24 bosons on Haldane's sphere at 2l = 7 with Coulomb repulsion

N = 24 bosons share the 8 orbitals of one Landau level on a sphere, a finite shell with l = 7/2. That is one flux quantum above the value 2l = (1/3) N − 2 of the Read–Rezayi ν = 3 state. With n_m the number of pairs of angular momentum 2l − m (m even), and Haldane's pseudopotentials V_m as coefficients,
H = 1.0012 n₀ + 0.4028 n₂ + 0.3187 n₄ + 0.29 n₆.
These are the rounded values for 1/r (in units of e²/εℓ) in the n = 0 Landau level, with r the chord in magnetic lengths ℓ and radius √(7/2). There is no neutralizing background. Bound the ground-state energy E.

Bounds are rounded outwards (lower ones down, upper ones up), and the certificate's constant down. Gaps come from the printed numbers, and the shares of the excess are rounded to sum to 100%.

The 4 numbers n_m ≥ 0 sum to 276. Spread evenly over the pair states they give 172.88, the mean energy of all 2,629,575 states. The occupations 6 0 0 0 14 0 0 4 of the L_z orbitals give E ≤ 148.75. An unrestricted condensate (60 ms) gives E ≤ 151.17. The best vector in 48,417 occupation states (2 s) gives E ≤ 144.00. Gaps to the best upper bound are given as shares of the 28.88 gained below that mean.

Minimizing ⟨H⟩ over mean n_m, under conditions that every state obeys, bounds E from below. The rank-k density multipole has the square G_k = 24 + 2 Σ R_k(m) n_m ≥ 0, where the 6j symbol in R_k(m) = 8(−1)^m{7/2 7/2 7−m; 7/2 7/2 k} makes it a polynomial in x = (7 − m)(8 − m)/31.5 − 1: R₁ = x, R₂ = (63 x² + 2 x − 21)/40.
With G₁ alone, the minimum 112.00 has n₀ = 18/13 and n₂ ≈ 274.62, where R₁ ≈ 0.778, −0.048 and G₁ = 0. Dually, with rounded multipliers, every V_m ≥ 0.4373 + 0.7250 R₁, and Σ R_k n_m ≥ −12, so E ≥ 276·0.4373 − 12·0.7250 ≥ 111.99.
With G₁ and G₂ alone, the minimum 141.06 has n₀ ≈ 60.26, n₂ ≈ 161.08 and n₆ = 164/3, where R₂ ≈ 0.467, −0.524, 0.810 and G₁ = G₂ = 0. Dually, again with rounded multipliers, every V_m ≥ 0.5406 + 0.4592 R₁ + 0.2215 R₂, so E ≥ 276·0.5406 − 12·0.6807 ≥ 141.03.
With G₁, …, G₃ alone, the minimum 141.82 has n₀ ≈ 62.13, n₂ ≈ 152.23, n₄ = 161/11 and n₆ = 47, where R₃ ≈ 0.212, −0.013, 0.403, −0.619 and G₁ = G₂ = G₃ = 0.
Each row gives the bound, and the multipole that its minimum violates most, both from unrounded n_m.
conditions | E ≥ | gap | worst multipole | time
G_k, k ≤ 1 | 112.00 | 111% | G₂ = −262 | <1 ms
G_k, k ≤ 2 | 141.06 | 10% | G₃ = −22 | <1 ms
G_k, k ≤ 3 | 141.82 | 7.5% | all ≥ 0 | <1 ms
Onsager's choice, subtracting the potential's own multipole expansion, gives 137.60 (gap 22%).

A rounded certificate for the full linear program subtracts
0.214 G₁ + 0.116 G₂ + 0.034 G₃
from H, leaving the constant −8.73600 and pair energies ≥ 0.54511. So E ≥ 276·0.54511 − 8.73600 ≥ 141.71. The best trial state's excess of 2.29 over that sits, by unrounded values, in G₃ (58%) and G₂ (38%), with the other 4% in smaller terms. The unrounded certificate, which isn't printed, proves the stronger 141.82.

In all, 141.82 ≤ E ≤ 144.00, with the lower bound from the unrounded certificate.

The mean n_m at each optimum, and the structure factor from all the unrounded n_m (uncertified):
m | x | spread evenly | linear program | best trial
0 | 0.78 | 115.00 | 62.13 | 67.14
2 | −0.05 | 84.33 | 152.23 | 133.24
4 | −0.62 | 53.67 | 14.64 | 40.76
6 | −0.94 | 23.00 | 47.00 | 34.86
G_k/24 for k = 1, …, 7, linear program: 0, 0, 0, 7.92, 5.48, 1.90, 4.51.
Best trial: 0.00, 0.31, 1.61, 5.92, 4.94, 3.17, 4.16.

Adding ⟨H⟩ ≤ 144 and extremizing each quantity proves that every ground state has 62.13 ≤ ⟨n₀⟩ ≤ 67.54, 126.75 ≤ ⟨n₂⟩ ≤ 153.19, 115.12 ≤ ⟨G₄⟩ ≤ 193.30 and G₁ ≤ 10.2. As L(L + 1) = 15.75 G₁, its angular momentum is L ≤ 12, out of a possible 84.